Rydberg blockade on a 12-site patch of the honeycomb lattice, at detuning Δ = 1.5

12 atoms sit on a triangular grid of spacing 1 (dots are empty):
   .   1   2   .
 .   3   .   4   5
   .   6   7   .
 8   9   .  10   .
   .  11  12   .
A radius of 1.3 blockades 13 pairs: 1–2, 1–3, 2–4, 3–6, 4–5, 4–7, 6–7, 6–9, 7–10, 8–9, 9–11, 10–12, 11–12. No such pair may be doubly excited. In units of half the Rabi frequency, H = −Σ σˣᵢ − Δk on the allowed configurations, where k counts excited atoms and Δ = 1.5. Bound the lowest energy E₀.

Bounds, including those on Hψ/ψ, ⟨k⟩ and the cliques' levels, are rounded outwards (lower ones down, upper ones up). Widths come from the printed bounds.

Keeping the blockade only inside the cliques {1,2}, {3,6}, {4,5}, {7,10}, {8,9}, {11,12} enlarges the space, which can only lower the energy. Each clique is then a superatom whose drive grows as √size, with lowest level −(1.5 + √(2.25 + 4×2))/2 > −2.351, so E₀ ≥ −6×2.351 = −14.106.

Off-diagonal elements are ≤ 0, so E₀ ≥ min Hψ/ψ for any ψ > 0 (Barta). The N(k) configurations with k excitations leave at most F(k) atoms free to be excited. Take ψ = 1.17ᵏ. Then Hψ/ψ (last column) is lowest for an excited set that leaves the most free:
k | N | such a set | its free atoms | F | −k/1.17 − 1.5k − 1.17F ≥
0 | 1 | {} | {1…12} | 12 | −14.04
1 | 12 | {5} | {1,2,3,6…12} | 10 | −14.06
2 | 53 | {2,5} | {3,6…12} | 8 | −14.07
3 | 108 | {2,3,5} | {7…12} | 6 | −14.09
4 | 104 | {2,3,5,7} | {8,9,11,12} | 4 | −14.1
5 | 44 | {1,6,8,10,11} | {4,5} | 2 | −14.12
6 | 7 | {1,4,6,8,10,11} | {} | 0 | −14.13
So this ψ gives E₀ ≥ −14.13. From above, ψ = 1.5ᵏ weights the rows by N×2.25ᵏ ≈ 1, 27, 268, 1230, 2665, 2537, 908. The unrounded weights give ⟨k⟩ ≥ 4.3275, so E₀ ≤ −(1.5 + 2/1.5)⟨k⟩ ≤ −12.26.

Now let ψ be any function of k. Barta gives E₀ ≥ −14.11 if every ratio r(k) = ψ(k+1)/ψ(k) has F(k)r(k) ≤ 14.11 − 1.5k − k/r(k−1). Rounding each down:
  r(0) = 14.11/12 → 1.175
  r(1) = (14.11 − 1.5 − 1/1.175)/10 → 1.175
  r(2) = (14.11 − 3 − 2/1.175)/8 → 1.175
  r(3) = (14.11 − 4.5 − 3/1.175)/6 → 1.176
  r(4) = (14.11 − 6 − 4/1.176)/4 → 1.177
  r(5) = (14.11 − 7.5 − 5/1.177)/2 → 1.18
and finally 14.11 − 9 − 6/1.18 ≈ 0.025 ≥ 0. This is a tridiagonal eigenproblem with squared off-diagonals (k+1)F(k) = 12, 20, 24, 24, 20, 12. Rayleigh's upper bound replaces F(k) by its mean (k+1)N(k+1)/N(k), giving 12, 2²×53/12 ≈ 17.7, 3²×108/53 ≈ 18.3, 4²×104/108 ≈ 15.4, 5²×44/104 ≈ 10.6, 6²×7/44 ≈ 5.73.

Barta's and Rayleigh's bounds, each optimized separately, with parameters counted after symmetry and widths relative to the 3.8102 that driving provably gains below −9:
  ψ(k), from the two tridiagonal eigenvalues (6 parameters): [−14.1047, −12.3082], 47%
  a factor per excited atom (6 parameters): [−14.1047, −12.7009], 37%
  × a function of k (11 parameters): [−13.8427, −12.7056], 30%
  × a factor per free atom (16 parameters): [−13.1129, −12.7887], 8.5%
  × pair factors at distance 2 in the blockade graph (22 parameters): [−13.0454, −12.7924], 6.6%
  eigenvector (all 329 configurations): [−12.8103, −12.8102]

Eigenvectors also give E₀ ≥ −11.7142 at Δ = 1.25 and −13.9654 at 1.75. By concavity in Δ, the ground state's ⟨k⟩ lies between 4(12.8102 − 11.7142) = 4.384 and 4(13.9654 − 12.8102) = 4.6208.